The vorticity at which a superconducting disc nucleates in a non-uniform field

The linearized Ginzburg–Landau operator H = (−i∇ − A)² acts on the continuum disc r < 1, with ∂ψ/∂r = −½ψ at r = 1. The field is B = 8 + 4r², plus a line of 0.5 flux quanta at the centre, where ψ vanishes, so A_φ = 0.5/r + 4r + r³. Which angular factor e^(imφ) has the lowest level E, and what is E?

Bounds, including those on the potential, are rounded outwards (lower ones down, upper ones up). Gaps come from the printed numbers.

The enclosed flux is Φ = 0.5 + 4r² + r⁴ quanta, and sector m has the potential (m − Φ)²/r². Since 0.5 ≤ Φ ≤ 5.5, any m < 0 or m > 6 has a higher potential everywhere than the nearer of those two, and can't be lowest. Put x = r² and write the radial function as r^|m − 0.5| f(x). For f > 0 obeying the boundary conditions, a sector's lowest level lies within the range of Hf/f (Barta). When its numerator and denominator are expanded in x^j(1 − x)^(n − j), with n the larger degree, Hf/f is a weighted mean of the ratios of their coefficients. Numerical solutions suggest separating the sectors at 6.49.

The potential alone exceeds 8.2 for m = 0.

m = 3: Hf = −4x f″ − 14f′ − (20 − 11x − 8x² − x³)f, with f′(1) = −(3/2)f(1).
  f = 74 − 139x + 124x² − 64x³ + 20x⁴ − 3x⁵, f′ = −139 + 248x − 192x² + 80x³ − 15x⁴,
  Hf/f = (466 − 870x + 807x² − 474x³ + 199x⁴ − 108x⁵ + 63x⁶ − 4x⁷ − 3x⁸)/(74 − 139x + 124x² − 64x³ + 20x⁴ − 3x⁵).
The ratios are 466/74 ≈ 6.30, 2858/453 ≈ 6.31, 7765/1223 ≈ 6.35, 12194/1905 ≈ 6.40, 12104/1875 ≈ 6.46, 7734/1196 ≈ 6.47, 3076/484 ≈ 6.36, 704/114 ≈ 6.18, 76/12 ≈ 6.33, all below 6.49.

m = 1: Hf = −4x f″ − 6f′ − (4 − 15x − 8x² − x³)f, with f′(1) = −½f(1).
  f = 9 − 16x + 13x² − 5x³ + x⁴, f′ = −16 + 26x − 15x² + 4x³,
  Hf/f = (60 − 61x − 10x² + 24x³ + 9x⁴ − 12x⁵ + 3x⁶ + x⁷)/(9 − 16x + 13x² − 5x³ + x⁴).
The ratios are 60/9 ≈ 6.67, 359/47 ≈ 7.64, 884/106 ≈ 8.34, 1159/135 ≈ 8.59, 885/106 ≈ 8.35, 404/52 ≈ 7.77, 106/15 ≈ 7.07, 14/2 ≈ 7.00, all above 6.49.

m = 2: Hf = −4x f″ − 10f′ − (12 − 13x − 8x² − x³)f, with f′(1) = −f(1).
  f = 82 − 152x + 137x² − 68x³ + 19x⁴ − 2x⁵, f′ = −152 + 274x − 204x² + 76x³ − 10x⁴,
  Hf/f = (536 − 946x + 708x² − 209x³ + 92x⁴ − 136x⁵ + 58x⁶ + 3x⁷ − 2x⁸)/(82 − 152x + 137x² − 68x³ + 19x⁴ − 2x⁵).
The ratios are 536/82 ≈ 6.54, 3342/504 ≈ 6.63, 9094/1369 ≈ 6.64, 14189/2154 ≈ 6.59, 14077/2154 ≈ 6.54, 9208/1406 ≈ 6.55, 3874/587 ≈ 6.60, 948/144 ≈ 6.58, 104/16 ≈ 6.50, all above 6.49.

m = 4: Hf = −4x f″ − 18f′ − (28 − 9x − 8x² − x³)f, with f′(1) = −2f(1).
  f = 15 − 29x + 25x² − 11x³ + 2x⁴, f′ = −29 + 50x − 33x² + 8x³,
  Hf/f = (102 − 153x + 17x² + 76x³ + 16x⁴ − 45x⁵ + 5x⁶ + 2x⁷)/(15 − 29x + 25x² − 11x³ + 2x⁴).
The ratios are 102/15 ≈ 6.80, 561/76 ≈ 7.38, 1241/166 ≈ 7.48, 1436/204 ≈ 7.04, 1000/153 ≈ 6.54, 476/70 ≈ 6.80, 148/18 ≈ 8.22, 20/2 ≈ 10.00, all above 6.49.

m = 5: Hf = −4x f″ − 22f′ − (36 − 7x − 8x² − x³)f, with f′(1) = −(5/2)f(1).
  f = 19 − 37x + 30x² − 12x³ + 2x⁴, f′ = −37 + 60x − 36x² + 8x³,
  Hf/f = (130 − 95x − 107x² + 93x³ + 47x⁴ − 52x⁵ + 4x⁶ + 2x⁷)/(19 − 37x + 30x² − 12x³ + 2x⁴).
The ratios are 130/19 ≈ 6.84, 815/96 ≈ 8.49, 2053/207 ≈ 9.92, 2683/248 ≈ 10.82, 1999/179 ≈ 11.17, 882/78 ≈ 11.31, 218/19 ≈ 11.47, 22/2 ≈ 11.00, all above 6.49.

m = 6: Hf = −4x f″ − 26f′ − (44 − 5x − 8x² − x³)f, with f′(1) = −3f(1).
  f = 13 − 26x + 19x² − 5x³, f′ = −26 + 38x − 15x²,
  Hf/f = (104 + 69x − 352x² + 120x³ + 101x⁴ − 21x⁵ − 5x⁶)/(13 − 26x + 19x² − 5x³).
The ratios are 104/13 ≈ 8.00, 693/52 ≈ 13.33, 1553/84 ≈ 18.49, 1482/71 ≈ 20.87, 599/34 ≈ 17.62, 102/9 ≈ 11.33, 16/1 ≈ 16.00, all above 6.49.

So the ground state has m = 3. Polynomials fitted to flatten Hf/f about the numerical energies, checked exactly, for it and for m = 2, which lies about 0.220 higher:
degree | E ≥ | E ≤ | m = 2 level ≥ | ≤ | E's gap/splitting | seconds
3 | 5.0 | 7.4 | 5.3 | 7.5 | 11 | 0.01
4 | 6.25 | 6.46 | 6.49 | 6.66 | 0.95 | 0.01
6 | 6.35731 | 6.35829 | 6.57744 | 6.57842 | 0.0045 | 0.01
8 | 6.3577896 | 6.3577945 | 6.5779219 | 6.5779297 | 2.2e-5 | 0.02
11 | 6.3577920458 | 6.3577920472 | 6.5779258026 | 6.5779258061 | 6.4e-9 | 0.05

The candidate sectors' lowest levels are about 16.381 (m = 0), 7.657 (m = 1), 6.578 (m = 2), 6.358 (m = 3), 7.705 (m = 4), 10.904 (m = 5) and 16.079 (m = 6). The commutator bound H ≥ B would claim 8, which is false here: it omits a boundary term.

The lowest sector as B is scaled, with the flux line fixed:
factor | m | lower | upper
0.3 | 1 | 2.1482 | 2.1483
0.55 | 1 | 3.3490 | 3.3491
0.85 | 2 | 5.3046 | 5.3047
1 | 3 | 6.3577 | 6.3578
1.1 | 3 | 6.9430 | 6.9431